Delsarte–Yudin bounds for 51 particles on the sphere S² with the logarithmic repulsion −ln r

N = 51 classical particles lie on the unit sphere in ℝ³, and r is the chord between two. The energy E sums −ln r over all 1275 pairs, and E₀ is its minimum.

Bounds are rounded outwards (lower ones down, upper ones up). Gaps come from the printed bounds, and shares of the gap are rounded so that they add up.

With t = x·y = 1 − r²/2, a pair has f(t) = −½ ln(2 − 2t). The zonal polynomials of S² are P₁ = t, P₂ = (3t² − 1)/2, P₃ = (5t³ − 3t)/2, P₄ = (35t⁴ − 30t² + 3)/8, P₅ = (63t⁵ − 70t³ + 15t)/8, P₆ = (231t⁶ − 315t⁴ + 105t² − 5)/16, … By the addition theorem, each structure factor S_k = 1 + (2/51) Σ_pairs P_k(t) is a sum of squares. For h = Σ c_k P_k,
E = 1300.5 c₀ − 25.5 h(1) + Σ_pairs (f − h) + 25.5 Σ_(k≥1) c_k S_k,
so E₀ ≥ 1300.5 c₀ − 25.5 h(1) if h ≤ f and c₁, c₂, … ≥ 0.

Where should h touch f? The uniform moments are ⟨t^j⟩ = 0, 1/3, 0, 1/5, 0, 1/7, 0, 1/9, 0, … If S₁ to S_m vanished, a particle's 50 partners would have Σ t^j = 51⟨t^j⟩ − 1 = −1, 16, −1, 46/5, −1, 44/7, −1, 14/3, −1, … up to j = m. Rule m, the Gauss or Radau quadrature for these sums, puts w partners at each root t of a polynomial. As f's derivatives are nonnegative, its Hermite interpolant there is an h ≤ f. Each has c_k ≥ 0, and proves E₀ ≥ 25.5 Σ w f. The last column is the rule's own 1 + Σ w P_(m+1)(t), which no real configuration can make negative. The table skips some m, and its entries are calculated from the unrounded t and w.
m | polynomial | t (w) | f(t) | lower bound | S_(m+1)
1 | 50t + 1 | −0.020 (50) | −0.3565 | −455 | −24
2 | (t + 1)(49t − 15) | −1 (12.48), 0.306 (37.52) | −0.6931, −0.1638 | −377.5 | −26
3 | 47t² + 2t − 15 | −0.587 (24.94), 0.544 (25.06) | −0.5774, 0.04612 | −337.8 | −18
4 | (t + 1)(75t² − 26t − 15) | −1 (5.53), −0.306 (25.54), 0.653 (18.93) | −0.6931, −0.4802, 0.1826 | −322.5 | −19
5 | 70t³ + 5t² − 40t − 1 | −0.780 (13.81), −0.025 (22.12), 0.734 (14.07) | −0.6350, −0.3589, 0.3152 | −312.9 | −14
7 | 1225t⁴ + 140t³ − 990t² − 60t + 93 | −0.866 (8.59), −0.361 (16.12), 0.299 (16.18), 0.813 (9.11) | −0.6583, −0.5006, −0.1688, 0.4912 | −305.45 | −11
9 | 546t⁵ + 105t⁴ − 560t³ − 70t² + 110t + 5 | −0.911 (5.76), −0.560 (11.65), −0.045 (13.91), 0.475 (11.91), 0.848 (6.76) | −0.6703, −0.5688, −0.3684, −0.02447, 0.5941 | −303.182 | −7.8
11 | 1155t⁶ + 462t⁵ − 1365t⁴ − 420t³ + 385t² + 70t − 15 | −0.940 (3.92), −0.695 (8.31), −0.311 (10.97), 0.135 (11.37), 0.552 (9.53), 0.859 (5.9) | −0.6778, −0.6106, −0.4819, −0.2741, 0.05457, 0.6333 | −302.686 | −1.7
12 | (t + 1)(1287t⁶ + 330t⁵ − 1485t⁴ − 300t³ + 405t² + 50t − 15) | −1 (0.69), −0.897 (4.49), −0.648 (8.1), −0.278 (10.51), 0.151 (10.99), 0.556 (9.34), 0.860 (5.86) | −0.6931, −0.6668, −0.5964, −0.4692, −0.2648, 0.05977, 0.6351 | −302.671 | 7.1
At m = 13, the rule has a root outside (−1, 1). Rule 12 has S₁₄ = 9.7, S₁₅ = −6.6, S₁₆ = −0.13, S₁₇ = 0.32, S₁₈ = 0.085.

For an explicit h of degree 5, round the nodes to −0.8, −0.8, 0, 0, 0.7, 0.7 (doubled where h is tangent). Calculated unrounded and shown to 4 decimals, f's divided differences are
order 0: −0.6405, −0.6405, −0.3466, −0.3466, 0.2554, 0.2554
order 1: 0.2778, 0.3674, 0.5, 0.86, 1.6667
order 2: 0.112, 0.1658, 0.5143, 1.1524
order 3: 0.0673, 0.2323, 0.9116
order 4: 0.11, 0.4529
order 5: 0.2286
h = −0.6405 + 0.2778(t + 0.8) + 0.112(t + 0.8)² + 0.0673(t + 0.8)²t + 0.11(t + 0.8)²t² + 0.2286(t + 0.8)²t²(t − 0.7)
= −0.3466 + 0.5t + 0.1876t² + 0.1336t³ + 0.3157t⁴ + 0.2286t⁵
= −0.2209 + 0.6781 P₁ + 0.3055 P₂ + 0.155 P₃ + 0.0722 P₄ + 0.029 P₅.
Here f − h = (t + 0.8)²t²(t − 0.7)² f⁽⁶⁾(ξ)/720 ≥ 0, h(1) = 1.019 and E₀ ≥ −314.

Rule 12 violates S₁₅ ≥ 0. Linear programs go further, with h ≤ f proved in interval arithmetic.
degree | k > 12 held at S_k ≈ 0 | nearest shells t (w) with w ≥ 0.01, uncertified | lower bound | next S_k ≤ −0.002 (k ≤ 34) | seconds
15 | 15 | 0.157 (10.78), 0.557 (9.29), 0.86 (5.85) | −302.668 | S₁₆ = −6.2 | 0.05
16 | 15, 16 | 0.173 (9.96), 0.56 (9.17), 0.86 (5.84) | −302.664 | S₁₇ = −5.9 | 0.05
17 | 15, 16, 17 | 0.262 (5.14), 0.567 (8.72), 0.86 (5.8) | −302.655 | S₁₈ = −2.6 | 0.06
18 | 15, 16, 17, 18 | 0.33 (3.54), 0.571 (8.33), 0.86 (5.79) | −302.652 | S₁₉ = −4.2 | 0.06
34 | 15, 16, 17, 18, 19, 20, 21, 25, 26, 30, 31, 32 | 0.497 (5.52), 0.613 (4.41), 0.861 (5.69) | −302.6324 | – | 0.1

The best of 1000 numerical descents has, numerically, the point group D3, 9 kinds of site and the Delaunay coordinations 5 (×12), 6 (×39), with t from −0.991 to 0.882. Its verified energy gives −302.6324 ≤ E₀ ≤ −302.5336. Random positions average −246.26, so the correlation energy (the amount that the upper bound saves) is 56.27. Relative to the correlation energy, the gap is 271% at degree 1, 133% at 2, 63% at 3, 35% at 4, 18% at 5, 5.2% at 7, 1.2% at 9, 0.27% at 11, 0.24% at 12, 0.24% at 15, 0.23% at 16, 0.22% at 17, 0.21% at 18 and 0.18% at 34.

Of the remaining gap of 0.0988, Σ (f − h) supplies 44.8% (all shares are uncertified, and from unrounded values). Here the trial's pairs are assigned to the relaxed optimum's nearest shell in t, for the first 7 of 12:
r | partners, relaxed | partners, trial | share of gap
0.527 | 5.69 | 6 | 36.9%
0.880 | 4.41 | 4.12 | 0.4%
1.003 | 5.52 | 5.41 | 0.2%
1.253 | 2.51 | 2 | 0.1%
1.299 | 4.87 | 6.12 | under 0.1%
1.403 | 4.48 | 4.12 | under 0.1%
1.584 | 3.71 | 2.82 | under 0.1%
The S_k supply 55.2%, with 15.9% from those that the next table leaves out. Forbidding P_k at degree 34 adds the last column to the relative gap. A 0 means zero within the solvers' tolerance.
k | c_k | relaxed S_k | trial S_k | share of gap | loss
1 | 0.721 | 0 | 0 | 0% | 822%
2 | 0.369 | 0 | 9.1×10⁻⁶ | 0.1% | 230%
9 | 0.0117 | 0 | 0.070 | 21.2% | 2.0%
10 | 0.00491 | 0 | 0.015 | 2.0% | 0.84%
11 | 0.00173 | 0 | 0.038 | 1.7% | 0.25%
12 | 0 | 0.86 | 1.8 | 0% | 0
13 | 0 | 8.4 | 6.9 | 0% | 0
14 | 0 | 2.1 | 1.7 | 0% | 0
15 | 0.000603 | 0 | 0.036 | 0.6% | 0.045%
16 | 0.000610 | 0 | 0.50 | 7.8% | 0.033%
17 | 0.000828 | 0 | 0.27 | 5.9% | 0.036%

No slack term can exceed the gap, so a ground state has every r ≥ 0.28 (by interval bounds on the last f − h; the trial's least is 0.486) and S₁ ≤ 0.0988/(25.5c₁) ≤ 0.0054, or |Σx| ≤ 0.53.